Free energy of the four-state Potts model with couplings of both signs on the Lieb lattice with two types of bond

The infinite Lieb lattice has sites A, B and C in each cell (x,y). With a bare letter meaning cell 0, the bonds of type 1 are the translates of A–B and A–B(−1,0); those of type 2 are the translates of A–C and A–C(0,−1). Each site has one of the colours a, b, c, d, and δᵢⱼ is 1 for equal colours and 0 otherwise. The Boltzmann weight has a factor (1/3)^δᵢⱼ for each bond of type 1 and 6^δᵢⱼ for each bond of type 2. Z sums these weights on a box of N sites with free boundaries. Bound p = lim (ln Z)/N, which is −βf per site.

Bounds are rounded outwards (lower ones down, upper ones up). Gaps and percentages come from the printed numbers.

Give the states a, b, c, d independent probabilities (1/39, 1/39, 12/13, 1/39) on A; (7/22, 7/22, 1/22, 7/22) on B; (1/27, 1/27, 8/9, 1/27) on C. By Gibbs–Bogoliubov, p is at least any state's entropy plus its mean log weight, here 0.6867 + 0.0443 ln(1/3) + 0.5489 ln 6, so p ≥ 1.6215.

Order the sites by y, then x, then letter, and write the weight as a product of one factor W per site, which depends on that site and on a few earlier ones, its shield. Summing over the last site turns its W into a number R(shield), and so on backwards, so each site multiplies Z by between min R and max R. Moving a positive factor from some sites in one W to their translates in another leaves p unchanged, and can make R more even. Each site is numbered 0, and its shield 1, 2, … is the first k of its list, but always includes those before the semicolon, with which it interacts.
A: B(−1,0), C(0,−1); C(1,−1), C(−1,0), C(2,−1), C(−2,0), C(3,−1)
B: A; C(1,−1), C(2,−1), C(3,−1), C(−1,0), C(4,−1), C(−2,0)
C: A; C(−1,0), C(−2,0), B, C(1,−1), C(2,−1), C(−3,0)
Shield states are listed up to permuting the colours.

With nothing moved, only the sites that interact with site 0 matter.
A: W = (1/3)^δ₀₁ · 6^δ₀₂, so R(aa) = 2 + 3 = 5, R(ab) = 1/3 + 6 + 2 = 25/3.
B: W = (1/3)^δ₀₁, and R = 1/3 + 3 = 10/3 always.
C: W = 6^δ₀₁, and R = 6 + 3 = 9 always.
Hence 5 × 10/3 × 9 ≤ e^(3p) ≤ 25/3 × 10/3 × 9, and 1.670 ≤ p ≤ 1.841.

At k = 2, move factors from 1,2 of A to 0,2 of B.
A: W = (1/3)^δ₀₁ · 6^δ₀₂ · (5/3)^δ₁₂, and R = 10/3 + 3×5/3 = 25/3 always.
B: W = (1/3)^δ₀₁ · (3/5)^δ₀₂, so R(aa) = 1/5 + 3 = 16/5, R(ab) = 1/3 + 3/5 + 2 = 44/15.
C: W = 6^δ₀₁, and R = 6 + 3 = 9 always.
Hence 25/3 × 44/15 × 9 ≤ e^(3p) ≤ 25/3 × 16/5 × 9, and 1.797 ≤ p ≤ 1.827.

At k = 3, move factors from 1,2 of A to 0,2 of B; 1,3 of A to 0,3 of B; 2,3 of A to 2,0 of C and 1,2 of B to 0,3 of A.
A: W = (1/3)^δ₀₁ · 6^δ₀₂ · (42/25)^δ₁₂ · (133/132)^δ₁₃ · (25/26)^δ₂₃ · (59/54)^δ₀₃, so R(aaa) = 3.5567 + 3×1.6276 ≈ 8.440, R(aab) = 3.360 + 1.836 + 2×1.680 = 8.556, R(aba) = 0.367 + 6.045 + 2×1.008 = 8.428, R(abb) = 0.3205 + 6.3034 + 2×0.9615 ≈ 8.547, R(abc) = 0.333 + 6.000 + 1.093 + 1 = 8.426.
B: W = (1/3)^δ₀₁ · (25/42)^δ₀₂ · (132/133)^δ₀₃ · (54/59)^δ₁₂, so R(aaa) = 0.1802 + 3×0.9153 ≈ 2.926, R(aab) = 0.182 + 0.908 + 2×0.915 = 2.920, R(aba) = 0.331 + 0.595 + 2 = 2.926, R(abb) = 0.333 + 0.591 + 2 = 2.924, R(abc) = 0.3333 + 0.5952 + 0.9925 + 1 = 2.921.
C: W = 6^δ₀₁ · (26/25)^δ₀₂, so R(aaa) = R(aab) = 156/25 + 3 = 231/25, R(aba) = R(abb) = R(abc) = 6 + 26/25 + 2 = 226/25.
Hence, rounding outwards, 8.425 × 2.920 × 226/25 ≤ e^(3p) ≤ 8.556 × 2.927 × 231/25, and 1.801 ≤ p ≤ 1.815.

At k = 4, move factors from 1,2 of A to 0,2 of B; 1,3 of A to 0,3 of B; 2,3 of A to 2,0 of C; 1,2 of B to 0,3 of A and 1,2 of C to 0,4 of A.
A: W = (1/3)^δ₀₁ · 6^δ₀₂ · (42/25)^δ₁₂ · (79/78)^δ₁₃ · (20/21)^δ₂₃ · (47/43)^δ₀₃ · (37/36)^δ₀₄, so R(aaaa) = 8.5025, R(aaab) = 8.4491, R(aaba) = 3.4533 + 1.8363 + 2×1.6800 = 8.6496, R(aabb) = 8.6073, R(aabc) = 8.6029, R(abaa) = 8.4818, R(abab) = 8.6404, R(abac) = 8.4997, R(abba) = 8.4769, R(abbb) = 8.6416, R(abbc) = 8.4945, R(abca) = 0.3426 + 6.0000 + 1.0930 + 1 = 8.4356, R(abcb) = 8.5930, R(abcc) = 8.4567, R(abcd) = 8.4541.
B: W = (1/3)^δ₀₁ · (25/42)^δ₀₂ · (78/79)^δ₀₃ · (43/47)^δ₁₂, so R(aaaa) = R(aaab) = 0.1792 + 3×0.9149 = 2.9239, R(aaba) = R(aabb) = R(aabc) = 0.1815 + 0.9033 + 2×0.9149 = 2.9146, R(abaa) = R(abab) = R(abac) = 0.32911 + 0.59524 + 2 ≈ 2.9244, R(abba) = R(abbb) = R(abbc) = 0.3333 + 0.5877 + 2 = 2.9210, and otherwise R = 2.9159.
C: W = 6^δ₀₁ · (21/20)^δ₀₂ · (36/37)^δ₁₂, so R(aaaa) = R(aaab) = R(aaba) = R(aabb) = R(aabc) = 1134/185 + 3×36/37 = 1674/185, and otherwise R = 181/20.
Hence, rounding outwards, 8.4356 × 2.9146 × 1674/185 ≤ e^(3p) ≤ 8.6497 × 2.9244 × 181/20, and 1.8016 ≤ p ≤ 1.8112.

Next, arbitrary moved factors are optimized for each side separately, the lower one by a local search. The upper bound is then the Markov entropy decomposition, which replaces the entropy per site by that of a site given its shield. Gaps are relative to Δ = p − 1.5018, the gain over uniformly random states, which is 0.304 at the midpoint of the best bounds.
k | shield states | p ≥ | p ≤ | gap/Δ | time
1 | 4 | 1.710 | 1.841 | 43% | 0.1 s
2 | 6 | 1.797 | 1.827 | 9.9% | 0.1 s
3 | 15 | 1.8029 | 1.8128 | 3.3% | 0.2 s
4 | 45 | 1.8039 | 1.8099 | 2.0% | 0.2 s
5 | 153 | 1.80539 | 1.80593 | 0.18% | 0.5 s
6 | 561 | 1.805521 | 1.805575 | 0.018% | 3 s
7 | 2,145 | 1.805528 | 1.805559 | 0.010% | 26 s

Adding C(2,−1) for A, C(−1,0) for B and C(1,−1) for C at k = 5 divides the gap by 11, while adding C(−1,0) for A, C(3,−1) for B and B for C at k = 4 removes 39% of it. The Bethe approximation, 1.80537, lies 0.052% of Δ below the best lower bound. At k = 6, the upper bound is 1.841 with nothing moved, no better with one-site factors, 1.806219 with pairs, 1.805606 with triples and 1.805575 with four-site factors, as with all factors.

The local distribution that attains the k = 7 upper bound has, uncertified, ⟨δᵢⱼ⟩ = 0.099 on type 1 and ⟨δᵢⱼ⟩ = 0.667 on type 2, against 0.066 and 0.823 in the product state. With the weight 6^(δᵢⱼ) changed to w^(δᵢⱼ), w = 100/17 gives p ≤ 1.796778 and w = 153/25 gives p ≤ 1.814398. As p is convex in ln w, with slope (2/3)⟨δᵢⱼ⟩ on type 2, chords to p ≥ 1.805528 prove 0.6627 ≤ ⟨δᵢⱼ⟩ ≤ 0.6719, averaged over bonds of type 2.